Shifting the density of three strictly correlated dipoles on 7 sites of a kagome lattice

A finite lattice model has three dipoles, at most one per site. Along two unit vectors at 60°, the sites are A (3,0), B (0,1), C (1,1), D (2,1), E (3,1), F (1,2), G (0,3):

       A
  B C D E
     F
    G

The dipolar pair energy 216/r³ is rounded to w = 216, 42, 27, 12, 8 at squared distances r² = 1, 3, 4, 7, 9. For 0 ≤ x ≤ 0.6 the mean occupations are ρ = A 0.6 − x, B 0.1 + x, C 0.3, D 0.5, E 1 − x, F 0.3, G 0.2 + x. A plan is a mixture of configurations (lists of occupied sites) with these means, and V(x) is the least mean repulsion of any plan.

The pair energies are
   B   C   D   E   F   G
A 12  42 216 216  27   8
B    216  27   8  42  27
C        216  27 216  42
D            216 216  27
E                 42  12
F                    216

Lower bounds. For a potential u on the sites, let c be the least of repulsion minus summed u over the 35 configurations. Averaging over a plan gives V(x) ≥ c + Σ u_i ρ_i(x), a line of slope u_B + u_G − u_A − u_E. Each u below is optimal at the stated x, and a configuration that attains c is in brackets.
1. At x = 0, u = (397, 0, 208, 571, 401, 208, 4) has c = 285 − 1006 = −721 (ACE) and Σuρ = 1050.3 − 794x, so V ≥ 329.3 − 794x.
2. At x = 0.6, u = (0, 30, 223, 208, 15, 408, 204) has c = 251 − 612 = −361 (AFG) and Σuρ = 352.1 + 219x, so V ≥ −8.9 + 219x.
3. Lines 1 and 2 cross at x ≈ 0.33, where u = (170, 0, 200, 374, 174, 208, 4) has c = 81 − 378 = −297 (ABF) and Σuρ = 586.2 − 340x, so V ≥ 289.2 − 340x.
4. Lines 1 and 3 cross at x ≈ 0.09, where u = (208, 0, 208, 382, 212, 208, 4) has c = 285 − 628 = −343 (ACE) and Σuρ = 653.4 − 416x, so V ≥ 310.4 − 416x.
5. Lines 2 and 3 cross at x ≈ 0.53, where u = (163, 0, 193, 367, 174, 374, 170) has c = 81 − 537 = −456 (ABF) and Σuρ = 659.4 − 167x, so V ≥ 203.4 − 167x.
6. Lines 3 and 4 cross at x ≈ 0.28, where u = (200, 0, 200, 374, 204, 208, 4) has c = 81 − 408 = −327 (ABF) and Σuρ = 634.2 − 400x, so V ≥ 307.2 − 400x.
7. Lines 3 and 5 cross at x ≈ 0.50, where u = (163, 0, 193, 367, 174, 208, 4) has c = 81 − 371 = −290 (ABF) and Σuρ = 576.4 − 333x, so V ≥ 286.4 − 333x.

Upper bounds. At both ends, and wherever the highest line changes, a plan attains it:
x = 0: 0.3 AEF + 0.2 ACE + 0.2 DEG + 0.1 ADE + 0.1 BDE + 0.1 CDE costs 0.3·285 + 0.2·285 + 0.2·255 + 0.1·648 + 0.1·251 + 0.1·459 = 329.3.
Lines 1 and 4, x = 18.9/378 = 0.05: 0.3 AEF + 0.2 ACE + 0.2 DEG + 0.15 BDE + 0.1 CDE + 0.05 ADG costs 0.3·285 + 0.2·285 + 0.2·255 + 0.15·251 + 0.1·459 + 0.05·251 = 289.6.
Lines 4 and 6, x = 3.2/16 = 0.2: 0.3 BDE + 0.2 ADG + 0.2 AEF + 0.2 CEG + 0.1 CEF costs 0.3·251 + 0.2·251 + 0.2·285 + 0.2·81 + 0.1·285 = 227.2.
Lines 6 and 3, x = 18/60 = 0.3: 0.2 ABF + 0.2 BDE + 0.2 CEG + 0.2 DEG + 0.1 ADG + 0.1 CEF costs 0.2·81 + 0.2·251 + 0.2·81 + 0.2·255 + 0.1·251 + 0.1·285 = 187.2.
Lines 3 and 7, x = 2.8/7 = 0.4: 0.2 ABF + 0.2 BDG + 0.2 CEG + 0.2 DEG + 0.1 BDE + 0.1 CEF costs 0.2·81 + 0.2·81 + 0.2·81 + 0.2·255 + 0.1·251 + 0.1·285 = 153.2.
Lines 7 and 5, x = 83/166 = 0.5: 0.4 BDG + 0.2 CEG + 0.1 ABF + 0.1 BEF + 0.1 CEF + 0.1 DEG costs 0.4·81 + 0.2·81 + 0.1·81 + 0.1·92 + 0.1·285 + 0.1·255 = 119.9.
Lines 5 and 2, x = 212.3/386 = 0.55: 0.5 BDG + 0.2 CEG + 0.15 BEF + 0.1 CEF + 0.05 AFG costs 0.5·81 + 0.2·81 + 0.15·92 + 0.1·285 + 0.05·251 = 111.55.
x = 0.6: 0.5 BDG + 0.2 BEF + 0.2 CEG + 0.1 CFG costs 0.5·81 + 0.2·92 + 0.2·81 + 0.1·474 = 122.5.
Mixing neighbouring plans attains it in between, so V is exact throughout. Its greatest sag below its end-to-end chord is 38.7, and relative to that the largest gap was 288% with 2 lines, 37% with 3, 17% with 4, 3.3% with 5 and 1.7% with 6.

At a kink two potentials are optimal, so their difference stops a combination of counts n from fluctuating:
x | slope | in every optimal plan
0.05 | −794 → −416 | n(ADE) = 2
0.2 | −416 → −400 | n(BFG) = 1
0.3 | −400 → −340 | n(AE) = 1
0.4 | −340 → −333 | n(ACD) = 1
0.5 | −333 → −167 | n(FG) = 1
0.55 | −167 → 219 | 193n(FG) + 189n(BC) − 4n(A) = 382, and also n(ADE) = 1
For any bias b between −167 and 219, V(x) − bx is least at x = 0.55.